Is there a gap in a qutrit chain with the moves 02 ↔ 20 and 12 ↔ 21?

Each site of an infinite chain has the states |0⟩, |1⟩, |2⟩, and H = Σhᵢ, where hᵢ acts on 2 consecutive sites as P₁ + P₂ + P₃, with orthogonal projectors on
P₁: 2|02⟩ − |20⟩
P₂: 3|12⟩ + 2|21⟩
P₃: the span of |10⟩, |22⟩
Bound Δ, the infimum of the positive spectrum over all finite defects and domain walls between zero-energy states.

All bounds are rounded outwards (lower ones down, upper ones up). The percentage width comes from the printed bounds, as does the percentage after “at least”, which is rounded down.

The moves conserve the counts N(1) and N(2). Up to period 3, the repeating patterns on which no term acts are 0 and 1.

Upper bounds. H maps a finite defect in such patterns only to other shapes and positions of it, and any positive level among these is at least Δ (z is the Bloch phase per step, tried at ±1). A search of hundreds of defects for low levels gave these examples:
- …000 2 000… only hops, in steps of 1. On it 5H = 5 − 2z − 2z⁻¹. At z = 1 this is 1/5.
- …111 2 111… only hops, in steps of 1. On it 13H = 13 + 6z + 6z⁻¹. At z = −1 this is 1/13.

On 3 sites, h₁+h₂ splits the strings on which it acts into connected classes:
002 020 200: [[4,−2,0], [−2,5,−2], [0,−2,1]]/5, eigenvalues 0, 3/5, 7/5
010 (and 3 more with this spectrum): 1
012 021 201: [[45,30,0], [30,72,−26], [0,−26,13]]/65, characteristic polynomial x(65x² − 130x + 49), eigenvalues 0, (65 − 4√65)/65, (65 + 4√65)/65
022 202 220: [[9,−2,0], [−2,5,−2], [0,−2,6]]/5, eigenvalues 3/5, 7/5, 2
102 120 210: [[117,−26,0], [−26,58,30], [0,30,85]]/65, characteristic polynomial (x − 2)(65x² − 130x + 49), eigenvalues (65 − 4√65)/65, (65 + 4√65)/65, 2
112 121 211: [[9,6,0], [6,13,6], [0,6,4]]/13, eigenvalues 0, 7/13, 19/13
122 212 221: [[22,6,0], [6,13,6], [0,6,17]]/13, eigenvalues 7/13, 19/13, 2
222: 2

A short certificate, checked exactly, is M = {h₁,h₂} + ΣᵢΣ_P aᵢ(P) Pᵢ ≥ 0, where h = ΣP:
projector | a₁, a₂ | 1 − Σa
P₁ | 0.6, 0.36 | 0.04
P₂ | 0.52, 0.44 | 0.04
P₃ | 0.45, 0.51 | 0.04
The anticommutators have total weight 1 at distance 1, as in H², and farther terms commute and have products ≥ 0. So the translates of M add up to at most H² − 0.04H, and Δ ≥ 0.04. On each class of connected states on which a term acts, M is
002 020 200: [[36,−58,20], [−58,109,−40], [20,−40,15]]/125, characteristic polynomial x(3125x² − 4000x + 147), eigenvalues 0, 0.0379, 1.24
010 (and 1 more with this spectrum): 51/100
012 021 201: [[99,186,−60], [186,360,−118], [−60,−118,39]]/325, eigenvalues 0, 0.00883, 1.52
022 202 220: [[1295,−480,80], [−480,364,−312], [80,−312,461]]/500, eigenvalues 0.0150, 1.15, 3.07
100 (and 1 more with this spectrum): 9/20
102 120 210: eigenvalues 0.00173, 1.49, 2.84
112 121 211: [[1287,2208,900], [2208,3893,1614], [900,1614,676]]/4225, eigenvalues 0, 0.00902, 1.38
122 212 221: eigenvalues 0.000708, 1.35, 3.00
222: 74/25

Lower bounds. Let εₘ be the least nonzero level of m consecutive terms with open ends. Terms more than 1 apart commute, so their products are ≥ 0, and ‖h‖ ≤ 1. Squaring the block and adding its translates, as Knabe did, then gives Δ ≥ (mεₘ − 1)/(m − 1). Gosset and Mozgunov's weights j(m + 1 − j) on the terms give (ε₇ − 1/12) at m = 7. More flexibly, a semidefinite program makes Σᵢⱼhᵢhⱼ/(m − |i − j|) − γΣhᵢ/m + Y⊗1 − 1⊗Y ≥ 0 on the block, where Y acts on the excited states of m − 1 terms, within each class of strings that they connect. Over all translates Y cancels and only distant products are missing, so H² ≥ γH and Δ ≥ γ.
m | largest matrix | εₘ ≥ | in the class of | Knabe | Gosset–Mozgunov | unknowns in Y | γ | seconds
2 | 3 | 0.5038 | 012 | 0.0076 | 0.0076 | 4 | 0.0769230 | 0.03
3 | 6 | 0.3223 | 0112 | none | 0.0309 | – | not run | 0.01
4 | 10 | 0.2370 | 01112 | none | 0.0440 | – | not run | 0.02
5 | 20 | 0.1898 | 011112 | none | 0.0513 | – | not run | 0.05
6 | 35 | 0.1610 | 0111112 | none | 0.0558 | – | not run | 0.1
7 | 70 | 0.1419 | 01111112 | none | 0.0585 | – | not run | 0.3

What mattered at m = 2. Each version of that inequality is limited by a worst block state (uncertified), whose products at distance 0, 1, … add up to about the best γ, in units of its energy.
version | % of its energy in the leading parts of h | products by distance | γ
Y = 0 | P₂: 43, P₃: 30, P₁: 27 | 1.0000, −0.9923 | 0.00772
full | P₂: 100 | 1.0000, −0.9231 | 0.0769230

So 0.0769230 ≤ Δ ≤ 1/13, a width of under 0.001% of the upper bound. The level ε₇ exceeds Δ by at least 84%.